Density-matrix bounds for the azide ion (N₃⁻) as N1–N2–N3 bends, (8e, 8o)

The model geometry is linear, with these bond lengths in Å: N1–N2, N2–N3 1.18. From there the angle N1–N2–N3 is set to θ = 90°, 105°, 120°, 135°, 150°, 165° and 180°. At each point H is the Coulomb Hamiltonian of 8 electrons in the 8 natural orbitals of a ¹A₁ CASSCF/def2-SVP solution, with 7 inner orbitals (4 a₁, 1 b₁, 2 b₂) kept full. This finite model is defined by its integrals in double precision, and its lower bounds say nothing about the continuum.

Orbitals at 165° (C2v labels; main atomic weights):
1 (a₁): in-plane π(N–N); N1/N3 2p 45%, N2 2p 40%
2 (b₂): σ(N–N); N1/N3 2p 52%, N2 2p 46%
3 (a₂): nonbonding π; N1/N3 2p 98%
4 (b₂): nonbonding; N1/N3 2p 97%
5 (a₁): in-plane π*(N–N); N1/N3 2p 61%, N2 2p 37%
6 (b₁): π*(N–N); N1/N3 2p 60%, N2 2p 36%
7 (a₁): σ*(N–N); N2 2s 43%, N1/N3 2p 37%
8 (b₂): σ*(N–N); N2 2p 37%, N1/N3 2p 33%

E(θ) is H's lowest singlet eigenvalue, in millihartree (mEh) from −163.110 hartree. The correlation energy will mean its depth below the restricted Hartree–Fock solution of H that is reached from Φ, the closed-shell determinant of these orbitals with most weight in that state. How do the lower bounds hold up along this path, and do MP2 or coupled cluster fall below them?

Energy bounds are rounded outwards (lower ones down, upper ones up), and MP2, CCSD and CCSD(T) energies towards E. The bounds' gaps, and the percentages that follow, come from the printed numbers.

⟨H⟩ is linear in the one- and two-electron density matrices (the moments), so its minimum under conditions that every state obeys is a lower bound, here certified in interval arithmetic. The minimizing moments are called the optimum. With annihilators a, occupations n = a†a and their total N, ⟨B†B⟩ ≥ 0 for any linear combination B of monomials aa (D), a†a† (Q) or a†a (G). For aaa (T1) or a†aa (T2), the three-electron terms cancel in ⟨B†B + BB†⟩ ≥ 0. The moments are spin-invariant, and obey the sum rules ⟨X(N − 8)⟩ = ⟨XS_z⟩ = 0 for X = 1 or a†a.

Full CI gives the trial state Ψ (¹A₁), which is numerically exact, so the gaps below are the lower bounds' own slack.
θ | natural occupations | weight of Φ | correlation energy | E ≤
90° | 1.99 1.98 1.93 1.89 0.12 0.07 0.02 0.01 | 0.90 | 160 | −21.993
105° | 1.99 1.98 1.92 1.73 0.28 0.07 0.01 0.01 | 0.82 | 187 | −14.522
120° | 1.99 1.98 1.92 1.51 0.50 0.08 0.02 0.01 | 0.71 | 189 | −24.260
135° | 1.99 1.98 1.92 1.86 0.15 0.08 0.02 0.01 | 0.88 | 163 | −87.823
150° | 1.99 1.98 1.92 1.90 0.10 0.08 0.02 0.01 | 0.90 | 156 | −130.439
165° | 1.99 1.98 1.92 1.92 0.09 0.08 0.02 0.01 | 0.91 | 152 | −153.912
180° | 1.98 1.98 1.92 1.92 0.08 0.08 0.02 0.01 | 0.91 | 152 | −161.864

Lower bounds, with each gap as a share of the correlation energy:
θ | DQ | DQG | DQG+T1 | DQG+T1+T2
90° | −838 (510%) | −36.96 (9.4%) | −28.33 (4.0%) | −23.287 (0.81%)
105° | −887 (467%) | −32.39 (9.6%) | −22.01 (4.0%) | −15.684 (0.62%)
120° | −933 (481%) | −45.1 (11%) | −33.13 (4.7%) | −25.536 (0.68%)
135° | −932 (518%) | −104.84 (10%) | −96.01 (5.0%) | −89.175 (0.83%)
150° | −933 (514%) | −145.24 (9.5%) | −137.93 (4.8%) | −131.648 (0.78%)
165° | −943 (519%) | −167.84 (9.2%) | −161.08 (4.7%) | −155.013 (0.72%)
180° | −950 (519%) | −175.80 (9.2%) | −169.06 (4.7%) | −162.929 (0.70%)
mean seconds | 0.08 | 0.2 | 0.4 | 2.1

Next is the DQG optimum, uncertified. An eigenvalue is the least value of a condition's mean square over B with coefficients of norm 1 (– if above −10⁻⁵).
θ | DQG gap | largest difference from Ψ's occupations | T1 eigenvalue | T2 eigenvalue | gap closed by T1
90° | 14.967 | 0.015 | −0.0086 | −0.011 | 58%
105° | 17.868 | 0.023 | −0.014 | −0.024 | 58%
120° | 20.84 | 0.019 | −0.012 | −0.021 | 57%
135° | 17.017 | 0.022 | −0.0081 | −0.013 | 52%
150° | 14.801 | 0.016 | −0.0072 | −0.011 | 49%
165° | 13.928 | 0.014 | −0.0074 | −0.010 | 49%
180° | 13.936 | 0.014 | −0.0086 | −0.011 | 48%

At 105°, Ψ has the leading weights |22220000⟩ 0.822, |22202000⟩ 0.109, |22111100⟩ 0.027 (digits are occupations of that point's natural orbitals, in order). The DQG optimum violates T2, for example on orbitals 3 [nonbonding π], 4 [nonbonding] and 6 [π*(N–N)]. Take B₁ = a†₆↓a₆↑a₃↑ and B₂ = a†₄↓a₄↑a₃↑ (braces are anticommutators).
rounded mean of | Ψ | DQG
{B₁†, B₁} = n₃↑n₆↑(1−n₆↓) + (1−n₃↑)(1−n₆↑)n₆↓ = n₆↓ + n₃↑n₆↑ − n₃↑n₆↓ − n₆↑n₆↓ | 0.006 | 0.006
{B₂†, B₂} = n₃↑n₄↑(1−n₄↓) + (1−n₃↑)(1−n₄↑)n₄↓ | 0.006 | −0.002
{B₁†, B₂} = [n₃↑ + (1−n₃↑)]a†₄↓a†₆↑a₆↓a₄↑ = a†₄↓a†₆↑a₆↓a₄↑ | 0.004 | 0.009
The last column's −0.002 for B₂ is already impossible, and the cross term makes it worse. For B = B₁ − B₂, ⟨B†B + BB†⟩ = 0.006 − 0.002 − 2×0.009 = −0.014, against 0.004 in Ψ. Alone, this 2×2 block, the better of two tried, gives E ≥ −32.05, closing 1.9% of the gap.

At 120°, where the DQG gap is largest in mEh, Ψ has the leading weights |22220000⟩ 0.711, |22202000⟩ 0.220, |22111100⟩ 0.020. The DQG optimum violates T1, for example on orbitals 3 [nonbonding π], 4 [nonbonding], 5 [in-plane π*(N–N)] and 6 [π*(N–N)]. Take B₁ = a₅↑a₃↓a₃↑ and B₂ = a₆↑a₄↓a₃↑.
rounded mean of | Ψ | DQG
{B₁†, B₁} = n₃↑n₃↓n₅↑ + (1−n₃↑)(1−n₃↓)(1−n₅↑) = 1 − n₃↑ − n₃↓ − n₅↑ + n₃↑n₃↓ + n₃↑n₅↑ + n₃↓n₅↑ | 0.241 | 0.253
{B₂†, B₂} = n₃↑n₄↓n₆↑ + (1−n₃↑)(1−n₄↓)(1−n₆↑) | 0.007 | 0.004
{B₁†, B₂} = [n₃↑ + (1−n₃↑)]a†₃↓a†₅↑a₆↑a₄↓ = a†₃↓a†₅↑a₆↑a₄↓ | 0.036 | 0.044
In the last column the cross term's size exceeds the Cauchy–Schwarz limit √(0.253×0.004) = 0.032. For B = B₁ − 5B₂, ⟨B†B + BB†⟩ = 0.253 + 25×0.004 − 10×0.044 = −0.087, against 0.056 in Ψ. Alone, this 2×2 block gains next to nothing.

That optimum also violates T2, for example on orbitals 3 [nonbonding π], 4 [nonbonding] and 6 [π*(N–N)]. Take B₁ = a†₆↓a₆↑a₃↑ and B₂ = a†₄↓a₄↑a₃↑.
rounded mean of | Ψ | DQG
{B₁†, B₁} = n₃↑n₆↑(1−n₆↓) + (1−n₃↑)(1−n₆↑)n₆↓ = n₆↓ + n₃↑n₆↑ − n₃↑n₆↓ − n₆↑n₆↓ | 0.007 | 0.003
{B₂†, B₂} = n₃↑n₄↑(1−n₄↓) + (1−n₃↑)(1−n₄↑)n₄↓ | 0.003 | −0.001
{B₁†, B₂} = [n₃↑ + (1−n₃↑)]a†₄↓a†₆↑a₆↓a₄↑ = a†₄↓a†₆↑a₆↓a₄↑ | 0.002 | 0.005
The last column's −0.001 for B₂ is already impossible, and the cross term makes it worse. For B = B₁ − B₂, ⟨B†B + BB†⟩ = 0.003 − 0.001 − 2×0.005 = −0.008, against 0.006 in Ψ. Alone, this 2×2 block gains next to nothing.

At 165°, Ψ has the leading weights |22220000⟩ 0.909, |22111100⟩ 0.027, |22202000⟩ 0.019. The DQG optimum violates T2, for example on orbitals 3 [nonbonding π], 5 [in-plane π*(N–N)] and 6 [π*(N–N)]. Take B₁ = a†₅↓a₆↑a₃↓ and B₂ = a†₅↑a₆↑a₃↑.
rounded mean of | Ψ | DQG
{B₁†, B₁} = n₃↓(1−n₅↓)n₆↑ + (1−n₃↓)n₅↓(1−n₆↑) = n₅↓ − n₃↓n₅↓ + n₃↓n₆↑ − n₅↓n₆↑ | 0.0124 | 0.0094
{B₂†, B₂} = n₃↑(1−n₅↑)n₆↑ + (1−n₃↑)n₅↑(1−n₆↑) | 0.0022 | −0.0007
{B₁†, B₂} = −[n₆↑ + (1−n₆↑)]a†₃↓a†₅↑a₅↓a₃↑ = −a†₃↓a†₅↑a₅↓a₃↑ | −0.0036 | −0.0051
The last column's −0.0007 for B₂ is already impossible, and the cross term makes it worse. For B = B₁ + 2B₂, ⟨B†B + BB†⟩ = 0.0094 − 4×0.0007 − 4×0.0051 = −0.0138, against 0.0068 in Ψ. Alone, this 2×2 block gives E ≥ −167.61, closing 1.7% of the gap.

That optimum also violates T1, for example on orbitals 3 [nonbonding π], 4 [nonbonding] and 6 [π*(N–N)]. For B = a₆↑a₄↑a₃↑, {B†, B} = n₃↑n₄↑n₆↑ + (1−n₃↑)(1−n₄↑)(1−n₆↑) = 1 − n₃↑ − n₄↑ − n₆↑ + n₃↑n₄↑ + n₃↑n₆↑ + n₄↑n₆↑ has the mean 0.0002 in Ψ, but −0.0018 in that optimum. Alone, this inequality gives E ≥ −167.69, closing 1.1% of the gap.

MP2, CCSD (iterated from the CISD amplitudes) and CCSD(T) are floating-point values for the same H, on the restricted Hartree–Fock solution that Φ relaxes to. A value below a lower bound is marked with the first rung that shows it. A ? means that the printed bounds do not decide. Unmarked values lie above E.
θ | HOMO–LUMO gap (hartree) | MP2 | CCSD | CCSD(T)
90° | 0.56 | −17.6 | −18.5 | −19.2
105° | 0.43 | −7.8 | −8.5 | −10.3
120° | 0.35 | −0.8 | −13.0 | −21.4
135° | 0.48 | −88.25 ? | −82.0 | −84.8
150° | 0.56 | −133.7 < DQG+T1+T2 | −125.8 | −128.0
165° | 0.61 | −157.1 < DQG+T1+T2 | −149.7 | −151.7
180° | 0.63 | −164.2 < DQG+T1+T2 | −157.5 | −159.8
MP2 is below this H's exact energy at 150°, 165° and 180°, at 165° by at least −155.013 − (−157.1) = 2.087 mEh (1.4% of the correlation energy).

One point's lower bound and another's upper bound enclose E(105°) − E(180°), which the trial energies put at 147.342.
conditions | at least | at most | width over that
DQG | −32.39 − (−161.864) = 129.474 | −14.522 − (−175.80) = 161.278 | 22%
DQG+T1 | −22.01 − (−161.864) = 139.854 | −14.522 − (−169.06) = 154.538 | 10%
DQG+T1+T2 | −15.684 − (−161.864) = 146.18 | −14.522 − (−162.929) = 148.407 | 1.5%
DQG+T1 proves that 180° is the lowest of these points in this orbital space, whereas DQG cannot rule out 165°.